The order of the low levels of BeHe₂⁶⁺ (line, R = 0.6 bohr)

Two electrons move in the continuum around fixed nuclei: Be, He(1) and He(2) lie on a line in that order, with spacing R, where R = 0.6. In atomic units Ĥ = h₁ + h₂ + 1/r₁₂, with h = −∇²/2 − 4/r_Be − 2/r_He(1) − 2/r_He(2). Energies omit the nuclear repulsion, 4/0.6 + 8/0.6 + 8/1.2 ≈ 26.667. The point group is C∞v, of whose rotations about the z axis only multiples of 45° are used to sort the states. Levels are numbered 1¹Σ⁺, 2¹Σ⁺, … in each sector. How much of their order can be proved?

Bounds are rounded outwards (lower ones down, upper ones up). Gaps come from the printed numbers.

The states of h below −1.51 are counted by the eigenvalues above 1 of its Birman–Schwinger kernel. Expanding that in 1950 Sturmians, with a bound on the rest, shows that eigenvalue number 31 is at most 0.98, so there are only 30: 10×σ + 6×π + 3×δ + φ. Gaussian orbitals |i⟩ approximate those, and 3×σ + 2×π more allow for correlation. Bounds on their residuals prove h ≥ Σ eᵢ|i⟩⟨i| − 1.51(1 − P), where P projects on all 37. These are the main ones used below, with their radius about the centre of charge, their mean inverse distance from each kind of centre (which shows where they sit) and their e:

orbital | √⟨r²⟩ | ⟨1/r_Be⟩ | ⟨1/r_He(1)⟩ | ⟨1/r_He(2)⟩ | e
1σ | 0.541 | 3.74 | 2.08 | 0.99 | −13.388
2σ | 0.720 | 1.69 | 2.23 | 2.09 | −8.920
1π | 0.963 | 1.27 | 1.29 | 0.94 | −5.735
3σ | 1.16 | 1.17 | 1.49 | 1.39 | −5.156
4σ | 1.3 | 1.24 | 0.96 | 1.04 | −4.478
5σ | 1.7 | 0.81 | 0.85 | 0.80 | −3.584

Without repulsion a configuration has its bare energy, the sum of its e. A state with an electron outside P is only known to lie above −13.388 − 1.51 = −14.898, a ceiling on every bound from these orbitals. Bazley's projection restores part of the repulsion: by Cauchy–Schwarz, 1/r₁₂ is at least the operator that is (Q r₁₂ Q)⁻¹ on a set Q of configurations and 0 elsewhere, so that replacement lowers every level. Here Q holds all 1369 products, and the true Ĥ in the same space gives upper bounds (41 s). Each gap is relative to the level's distance below the one-electron ion at −13.376.

level | leading configuration (uncertified) | its bare energy | lower | upper | gap
1¹Σ⁺ | (1σ)² 98% | −13.388 − 13.388 = −26.776 | −24.707 | −24.504 | 1.8%
1³Σ⁺ | 1σ 2σ over 99% | −13.388 − 8.920 = −22.308 | −21.202 | −21.163 | 0.50%
2¹Σ⁺ | 1σ 2σ 96% | −13.388 − 8.920 = −22.308 | −20.786 | −20.622 | 2.3%
1³Π | 1σ 1π 98% | −13.388 − 5.735 = −19.123 | −18.060 | −18.021 | 0.84%
1¹Π | 1σ 1π 96% | −13.388 − 5.735 = −19.123 | −17.924 | −17.843 | 1.8%
2³Σ⁺ | 1σ 3σ 97% | −13.388 − 5.156 = −18.544 | −17.592 | −17.548 | 1.1%
3¹Σ⁺ | 1σ 3σ 92% | −13.388 − 5.156 = −18.544 | −17.438 | −17.327 | 2.8%
3³Σ⁺ | 1σ 4σ 98% | −13.388 − 4.478 = −17.866 | −17.000 | −16.956 | 1.2%
4¹Σ⁺ | 1σ 4σ 88% | −13.388 − 4.478 = −17.866 | −16.911 | −16.809 | 3.0%
5¹Σ⁺ | (2σ)² 55% | −8.920 − 8.920 = −17.840 | −16.416 | −16.291 | 4.3%
4³Σ⁺ | 1σ 5σ 97% | −13.388 − 3.584 = −16.972 | −16.285 | −16.249 | 1.3%

The same calculation puts every other level at −16.233 or above, so exactly 5·1 + 1·2 + 4·3 + 1·6 = 25 states lie lower, counting each level's spin and spatial degeneracy. The proved order is 1¹Σ⁺ < 1³Σ⁺ < 2¹Σ⁺ < 1³Π < 1¹Π < 2³Σ⁺ < 3¹Σ⁺ < 3³Σ⁺ < 4¹Σ⁺ < 5¹Σ⁺ < 4³Σ⁺.

Separate Temple–Lehmann bounds with correlated Gaussians narrow 1¹Σ⁺ to [−24.5158794, −24.5158310], 1³Σ⁺ to [−21.166014, −21.165903], 2¹Σ⁺ to [−20.63577, −20.63525] and 1³Π to [−18.025372, −18.024656].

Where one configuration makes up at least half of both a triplet and a singlet of the same symmetry, the best of these enclosures test Hund's rule. The means are those of the pure configuration in each spin:

configuration | levels | ⟨r₁₂⟩ | ⟨1/r₁₂⟩ | singlet − triplet | lower level
1σ 2σ | 1³Σ⁺, 2¹Σ⁺ | 0.999, 0.812 | 1.16, 1.76 | [0.530133, 0.530764] | triplet
1σ 1π | 1³Π, 1¹Π | 1.04, 0.949 | 1.13, 1.37 | [0.100656, 0.182372] | triplet
1σ 3σ | 2³Σ⁺, 3¹Σ⁺ | 1.22, 1.16 | 1.01, 1.27 | [0.110, 0.265] | triplet
1σ 4σ | 3³Σ⁺, 4¹Σ⁺ | 1.28, 1.26 | 0.919, 1.10 | [0.045, 0.191] | triplet